A waveguide of width 4 with two bulges

x | 0 | 6 | 8 | 9 | 12 | 15 | 16 | 18 | 20 | 23 | 26 | 32 | 35
ceiling | 4 | 2 | 4 | 6 | 7 | 6 | 4 | 2 | 2 | 4 | 3 | 5 | 4
floor | 0 | 0 | 0 | 0 | 0 | 0 | 0 | 0 | 0 | 0 | 0 | 0 | 0

Two hard walls run straight between these heights, and level beyond them. Bound the eigenvalues λₙ of −∇² below the continuum.

Bounds are rounded outwards (lower ones down, upper ones up), and all levels with the potential V are rounded down. Gaps and percentages come from the printed numbers.

The continuum's edge is π²/16 = 0.6168503. A cross-section of width w costs at least V = π²/w², so the lowest level of −f″ + Vf is a lower bound. Trial states f(x) times the local transverse ground state instead see W = V + (π²(a² + ab + b²)/3 + (a − b)²/4)/w², where a and b are the floor's and ceiling's slopes. So every level of −f″ + Wf is an upper bound (Born–Huang).

x | w | a, b | Ww²
0 to 6 | 4 to 2 | 0, −1/3 | 28π²/27 + 1/36 = 10.26
6 to 8 | 2 to 4 | 0, 1 | 4π²/3 + 1/4 = 13.41
8 to 9 | 4 to 6 | 0, 2 | 7π²/3 + 1 = 24.03
9 to 12 | 6 to 7 | 0, 1/3 | 28π²/27 + 1/36 = 10.26
12 to 15 | 7 to 6 | 0, −1/3 | 28π²/27 + 1/36 = 10.26
15 to 16 | 6 to 4 | 0, −2 | 7π²/3 + 1 = 24.03
16 to 18 | 4 to 2 | 0, −1 | 4π²/3 + 1/4 = 13.41
18 to 20 | 2 | 0, 0 | π² = 9.870
20 to 23 | 2 to 4 | 0, 2/3 | 31π²/27 + 1/9 = 11.44
23 to 26 | 4 to 3 | 0, −1/3 | 28π²/27 + 1/36 = 10.26
26 to 32 | 3 to 5 | 0, 1/3 | 28π²/27 + 1/36 = 10.26
32 to 35 | 5 to 4 | 0, −1/3 | 28π²/27 + 1/36 = 10.26

At the energy edge − κ², the solution that decays on the left starts with f′/f = κ. By Sturm, a level lies lower exactly if f has a node or ends with f′/f < −κ. In unit steps, integrate with each step's least V at κ = 0.56, and with its largest W at κ = 0.45. The integration carries unrounded values.

to x | w there | least V | f′/f | largest W | f′/f
1 | 11/3 | 0.617 | 0.560 | 0.763 | 0.544
2 | 10/3 | 0.734 | 0.629 | 0.924 | 0.669
3 | 3 | 0.888 | 0.733 | 1.140 | 0.815
4 | 8/3 | 1.097 | 0.862 | 1.443 | 0.986
5 | 7/3 | 1.388 | 1.017 | 1.885 | 1.191
6 | 2 | 1.813 | 1.209 | 2.566 | 1.451
7 | 3 | 1.097 | 0.937 | 3.352 | 1.705
8 | 4 | 0.617 | 0.660 | 1.490 | 1.103
9 | 6 | 0.274 | 0.379 | 1.502 | 1.050
10 | 19/3 | 0.246 | 0.231 | 0.285 | 0.436
11 | 20/3 | 0.222 | 0.119 | 0.256 | 0.184
12 | 7 | 0.201 | 0.012 | 0.231 | −0.010
13 | 20/3 | 0.201 | −0.092 | 0.231 | −0.207
14 | 19/3 | 0.222 | −0.194 | 0.256 | −0.480
15 | 6 | 0.246 | −0.314 | 0.285 | −1.234
16 | 4 | 0.274 | −0.503 | 1.502 | −5.4
17 | 3 | 0.617 | −0.402 | 1.490 | node
18 | 2 | 1.097 | 0.342 | 3.352 | –
19 | 2 | 2.467 | 1.378 | 2.467 | –
20 | 2 | 2.467 | 1.466 | 2.467 | –
21 | 8/3 | 1.388 | 1.086 | 2.861 | –
22 | 10/3 | 0.888 | 0.825 | 1.609 | –
23 | 4 | 0.617 | 0.634 | 1.030 | –
24 | 11/3 | 0.617 | 0.583 | 0.763 | –
25 | 10/3 | 0.734 | 0.636 | 0.924 | –
26 | 3 | 0.888 | 0.735 | 1.140 | –
27 | 10/3 | 0.888 | 0.758 | 1.140 | –
28 | 11/3 | 0.734 | 0.682 | 0.924 | –
29 | 4 | 0.617 | 0.597 | 0.763 | –
30 | 13/3 | 0.526 | 0.517 | 0.641 | –
31 | 14/3 | 0.453 | 0.442 | 0.547 | –
32 | 5 | 0.395 | 0.371 | 0.471 | –
33 | 14/3 | 0.395 | 0.338 | 0.471 | –
34 | 13/3 | 0.453 | 0.364 | 0.547 | –
35 | 4 | 0.526 | 0.426 | 0.641 | –

The first ends above −0.56 with no node, so no level is below 0.3032. The second has a node, so λ₁ ≤ 0.4144. These and finer steps give these levels, where with V only the first is a bound:

step | levels with V | with W
1 | 0.3082, 0.5282, 0.5701 | 0.4094, 0.6035
1/4 | 0.3249, 0.5492, 0.61545 | 0.3814, 0.5805
1/32 | 0.3305, 0.5558 | 0.3748, 0.5738

Cutting off a lead 1.5 widths down with a Robin wall of coefficient κ leaves a tail that costs at least its threshold minus κ². So λₙ is at least the smaller of that and the cut region's n-th level, which finite elements bound by Lehmann–Goerisch. The same functions, with tails that decay at the rate κ, give upper bounds. Binding is the edge minus the upper bound.

n | κ | lower | upper | binding/edge | gap/binding
1 | 0.5015 | 0.365277 | 0.365278 | 40.8% | 0.00040%
2 | 0.2207 | 0.568108 | 0.568110 | 7.90% | 0.0041%

Neumann cuts at x = 0 and 35 leave level 3 at or above 0.7354, so exactly two levels lie below the edge. Of the binding energies of the first two, in steps of 1/32, V gives 114% and 125%, and W gives 96% and 88%.